An off-centre donor in a parabolic well and a parallel magnetic field

The confinement has ω_x = 1, and B = 0.5 lies along z. In effective atomic units and without spin, H = ½(p + A)² + ½(x − 2)² − 1/r, with A = (0, ½x, 0). Enclose E, the lowest level with even parity under z → −z, in the 3D continuum.

Bounds, including intermediate ones, are rounded outwards (lower ones down, upper ones up). Gaps and percentages come from the printed numbers.

Expanded, H = H₀ − 1/r with H₀ = ½p² + 0.625x² − 2x + ½x p_y + 2. Its normal modes have Ω⁴ − 1.25Ω² = 0, or Ω = 0 and 1.118, and motion along z is free. So its spectrum in the sector starts at E₀ ≈ 0.5590.

By the diamagnetic inequality, 0.425(p + A)² − 1/r ≥ −0.5/0.85. The rest of H is at least 0.1972, so E ≥ −0.3911. Giving 0.21p² to the attraction puts its level n = 1 at −0.5/0.42. Then H₀ − 0.21p² has Ω⁴ − 0.725Ω² = 0, or Ω = 0 and 0.8515; and a classical minimum of −42/95, so it's at least −0.0164. Together, E ≥ −1.2069. From above, the trial function e^(−λr) with nℓ, m = 1s, 0 has ⟨H⟩ = 0.5λ² − λ + 2 + 0.625/λ², and λ = 1.4 gives E ≤ 1.8989.

To prove E ≥ ε, show that H − ε has no negative eigenvalue. For a share t of the kinetic energy, write H − ε = [t(p² + λ²)/2 − 1/r] + W. The bracket is diagonal in the Sturmians, which are Coulomb functions with the common exponent λ and ⟨1/r⟩ = 1. Its entries are tλn − 1, with n = radial nodes + ℓ + 1, so only the first few are negative. If W ≥ 0, then W ≥ WP(PWP)⁻¹PW for any projector P (Aronszajn), and with P on a few Sturmians that leaves a finite matrix. For one function φ, with w = ⟨s, Wφ⟩ on each Sturmian s, the determinant changes sign, so that one negative eigenvalue is lifted, if ⟨φ, Wφ⟩ + Σw²/(tλn − 1) < 0. Sturmians left out of a table have w = 0.

Take t = 0.25, λ = 2.2 and ε = −0.31. Then H₀ − 0.125p² has Ω⁴ − 0.9375Ω² = 0, or Ω = 0 and 0.96825; and a classical minimum of −2/11, so it's at least 0.30230. That is at least ε + tλ²/2 = 0.295, so W ≥ 0. For the single Sturmian φ with nℓ, m = 1s, 0,
  Wφ = [1.65/r − 0.11 + 0.625x² − 2x + ½x p_y]φ.
The table has each operator's element between s and φ at λ = 1. By scaling, w is their sum with the weights −0.11/2.2 = −0.05, 0.625/2.2³ ≈ 0.058696, −2/2.2² ≈ −0.41322 and 0.5/2.2 ≈ 0.22727, plus 1.65 for s = φ.
s (nℓ, m) | overlap | x² | x | x p_y | w | tλn − 1 | w²/(tλn − 1)
1s, 0 | 1 | 1 | 0 | 0 | 1.659 | −0.45 | −6.116
2s, 0 | −√2/2 | −3√2/2 | 0 | 0 | −0.08916 | 0.1 | 0.07950
2p, 1 | 0 | 0 | −1 | 0 | 0.4132 | 0.1 | 1.707
2p, −1 | 0 | 0 | 1 | 0 | −0.4132 | 0.1 | 1.707
3s, 0 | 0 | √3 | 0 | 0 | 0.1017 | 0.65 | 0.016
3p, 1 | 0 | 0 | 1/2 | 0 | −0.2066 | 0.65 | 0.06567
3p, −1 | 0 | 0 | −1/2 | 0 | 0.2066 | 0.65 | 0.06567
3d, 2 | 0 | 3/2 | 0 | 1/2 | 0.2017 | 0.65 | 0.06259
3d, 0 | 0 | −√6/2 | 0 | 0 | −0.07189 | 0.65 | 0.0080
3d, −2 | 0 | 3/2 | 0 | −1/2 | −0.02559 | 0.65 | 0.0010
4s, 0 | 0 | −1/2 | 0 | 0 | −0.02935 | 1.2 | 7.2e-4
4d, 2 | 0 | −√6/4 | 0 | 0 | −0.03594 | 1.2 | 0.0011
4d, 0 | 0 | 1/2 | 0 | 0 | 0.02935 | 1.2 | 7.2e-4
4d, −2 | 0 | −√6/4 | 0 | 0 | −0.03594 | 1.2 | 0.0011
The last column and ⟨φ, Wφ⟩ = 1.659 add up to −0.74 < 0. That lifts the bracket's only negative entry, so E ≥ −0.31.

Now P takes all Sturmians with n ≤ N. The upper bound is Rayleigh–Ritz's in the same shells, with its own λ, and both are checked in interval arithmetic.
N | functions | λ | t | lower | upper | gap/binding | seconds, given λ
1 | 1 | 2.3 | 0.24 | −0.32 | 1.9 | 7.3 | 0.01
2 | 4 | 1.9 | 0.21 | −0.03 | 0.85 | 2.9 | 0.02
3 | 10 | 1.9 | 0.17 | 0.09 | 0.61 | 1.7 | 0.02
5 | 35 | 2.5 | 0.096 | 0.165 | 0.37 | 0.68 | 0.02
7 | 84 | 2.5 | 0.088 | 0.206 | 0.294 | 0.29 | 0.04
10 | 220 | 2.5 | 0.081 | 0.235 | 0.264 | 0.096 | 0.2
14 | 560 | 3 | 0.057 | 0.2503 | 0.2561 | 0.019 | 1
λ and t are only roughly tuned in each row, so a row can do worse than an earlier bound. With E₀ ≈ 0.55902, the binding energy obeys 0.3029 ≤ E₀ − E ≤ 0.3088, and relative gaps use its lower end. The earlier lower bounds fall short of the best upper one by 214% (diamagnetic inequality), 483% (shared kinetic energy) and 187% (one-function projection).

Keeping only the lowest angular momenta, at N = 10 and the same λ, with t searched afresh:
max ℓ | its weight in ψ at N = 14 (uncertified) | lower | upper
0 | 0.1174 | −0.31 | 1.9
1 | 0.2660 | −0.05 | 0.79
2 | 0.2942 | 0.09 | 0.51
3 | 0.1953 | 0.162 | 0.37
4 | 0.0818 | 0.195 | 0.304

The best Ritz function's moments (uncertified), with the first trial's in brackets, are ⟨1/r⟩ ≈ 0.419 (1.40), ⟨x²⟩ ≈ 3.90 (0.510), ⟨y²⟩ ≈ 2.39 (0.510), ⟨z²⟩ ≈ 2.68 (0.510), ⟨x⟩ ≈ 1.85 (0) and ⟨L_z⟩ ≈ −1.56 (0).

Varying a factor on the confining frequencies:
factor | E₀ | binding at least | at most
0.3 | 0.2915 | 0.56088 | 0.56094
0.7 | 0.4301 | 0.3412 | 0.3450
1 | 0.5590 | 0.3029 | 0.3088